Ground-state phase diagram of the Ising model on the square-kagome lattice

The infinite square-kagome lattice has sites (−1,−1), (1,−1), (−1,1), (1,1) of type A and (3,0), (0,3) of type B, repeated with periods (6,0) and (0,6), with metric R² = x² + y². Each site has a spin σ = ±1, and H = Σ J σᵢσⱼ + Σ Y σᵢσⱼσₖσₗ, counting each pair once, with couplings labelled by symmetry class. Y acts on every image of the 4-site cluster (1,−1), (3,0), (−1,1), (1,1) (4/3 per site).

class | R² | example | pairs per site
1 | 4 | (−1,1) to (1,1), A–A | 2/3
2 | 5 | (1,1) to (3,0), A–B | 4/3
4 | 16 | (1,1) to (5,1), A–A | 2/3

Bound the ground-state energy per site, E₀, for all real J₁, J₂, J₄ and Y.

With spatial averages C = ⟨σᵢσⱼ⟩ and U = ⟨σᵢσⱼσₖσₗ⟩, the energy per site is E = (2/3)J₁C₁ + (4/3)J₂C₂ + (2/3)J₄C₄ + (4/3)YU. An inequality that holds in every state of a small cluster can be averaged over all the cluster's symmetry images. That makes it a linear constraint on these moments in any configuration, periodic or not. Below, a, b, c, … are the values on a cluster's sites, in order, and brackets give the classes of their pairs.

On the triangle a (3,0), b (1,1), c (5,1) [ab, ac in class 2; bc in 4], ⟨(b+c−a)²⟩ = 3 − 4C₂ + 2C₄ ≥ 1, as the sum is odd, so L₁ = 1 − 2C₂ + C₄ ≥ 0.
On the sites of L₁, (a+b+c)² ≥ 1 gives L₂ = 1 + 2C₂ + C₄ ≥ 0.
On the triangle a (1,−1), b (3,0), c (1,1) [ac in 1; ab, bc in 2], (a−b+c)² ≥ 1 gives L₃ = 1 + C₁ − 2C₂ ≥ 0.
On the sites of L₃, (a+b+c)² ≥ 1 gives L₄ = 1 + C₁ + 2C₂ ≥ 0.
On a (1,−1), b (3,0), c (−1,1), d (1,1), add these lines, whose means follow the arrows:
  −cd → −C₁
  −ab → −C₂
  abcd → U
Over 2⁴ states the least sum is −1, so L₅ = 1 − C₁ − C₂ + U ≥ 0.
On the sites of L₅, add:
  −cd → −C₁
  ab → C₂
  −abcd → −U
Over 2⁴ states the least sum is −1, so L₆ = 1 − C₁ + C₂ − U ≥ 0.
On a (−1,−1), b (1,−1), c (3,0), d (−1,1), e (1,1), add:
  ad → C₁
  −(abce + bcde) → −2U
Over 2⁵ states the least sum is −1, so L₇ = 1 + C₁ − 2U ≥ 0.
On the sites of L₇, add:
  ad → C₁
  abce + bcde → 2U
Over 2⁵ states the least sum is −1, so L₈ = 1 + C₁ + 2U ≥ 0.

These, with the obvious 1 − C₄ ≥ 0, enclose a polytope with 11 vertices. As E is linear, its least value at a vertex bounds E₀ from below.

vertex | k with Lₖ = 0 | C₁ | C₂ | C₄ | U | E
I | 1, 3, 5, 6, 7 | 1 | 1 | 1 | 1 | (2J₁ + 4J₂ + 2J₄ + 4Y)/3
II | 2, 4, 5, 6, 8 | 1 | −1 | 1 | −1 | (2J₁ − 4J₂ + 2J₄ − 4Y)/3
III | 1, 3, 5, 8 | 0 | 1/2 | 0 | −1/2 | (2J₂ − 2Y)/3
IV | 2, 4, 6, 7 | 0 | −1/2 | 0 | 1/2 | (2Y − 2J₂)/3
V | 1, 2, 3, 4, 7, 8 | −1 | 0 | −1 | 0 | (−2J₁ − 2J₄)/3
VI | 1, 2, 5, 6 | 1 | 0 | −1 | 0 | (2J₁ − 2J₄)/3
VII | 3, 5, 8 | 0 | 1/2 | 1 | −1/2 | (2J₂ + 2J₄ − 2Y)/3
VIII | 4, 6, 7 | 0 | −1/2 | 1 | 1/2 | (2J₄ + 2Y − 2J₂)/3
IX | 1, 2, 6, 7 | 1/3 | 0 | −1 | 2/3 | (2J₁ − 6J₄ + 8Y)/9
X | 1, 2, 5, 8 | 1/3 | 0 | −1 | −2/3 | (2J₁ − 6J₄ − 8Y)/9
XI | 3, 4, 7, 8 | −1 | 0 | 1 | 0 | (2J₄ − 2J₁)/3

Periodic structures realize these:
I: σ = +1 everywhere.
II: σ = −1 on type A and σ = +1 on type B.
III: σ = +1 only where x − y ≡ 1 mod 3 (6-site cell).
IV: σ = −1 only where x − y ≡ 0, 2 mod 6 (6-site cell).
V: σ = +1 only where x + y ≡ 1, 2 mod 3 (6-site cell).
VI: σ = +1 only at (0,−3), (−1,−1), (1,−1), (−1,1), (1,1), with periods (6,6), (6,−6) (12-site cell).
VII: σ = −1 only where 2x + y ≡ 1 mod 4 (12-site cell).
VIII: σ = +1 only where y ≡ 1 mod 4 (12-site cell).
IX: σ = −1 only where x − y ≡ 0, 2, 10, 12 mod 18 (18-site cell).
X: σ = −1 only where x − y ≡ 0, 2, 8, 10, 16 mod 18 (18-site cell).
XI: σ = −1 only where x − y ≡ 0, 3, 4, 8, 9, 12, 16, 20, 24, 27, 28, 32 mod 36 (36-site cell).

As all 11 are realized, the bound is always exact. A realized vertex is a ground state wherever no adjacent vertex (in brackets) is lower, for example:
IX: J₁ + 3J₂ + 3J₄ + Y ≥ 0 (I), 3J₄ ≥ J₁ + 3J₂ + Y (IV), J₁ + Y ≤ 0 (V), J₁ ≥ 2Y (VI).
X: J₁ + 3J₄ ≥ 3J₂ + Y (II), 3J₂ + 3J₄ + Y ≥ J₁ (III), Y ≥ J₁ (V), J₁ + 2Y ≥ 0 (VI).
XI: J₁ + J₂ + Y ≥ 0 (I), J₁ ≥ J₂ + Y (II), J₄ ≤ 0 (V), J₁ + J₂ ≥ Y (VII), J₁ + Y ≥ J₂ (VIII).

The last table starts from the box in which each moment has its own range, and admits the Lₖ by cluster size. It counts the region's vertices and those that a structure realizes. The searches whose results were kept took 0.5 s.

inequalities | vertices | realized | relative volume
none | 16 | 2 | 8.47
up to 3 sites | 10 | 2 | 2.82
up to 4 sites | 13 | 3 | 1.75
up to 5 sites | 11 | 11 | 1.00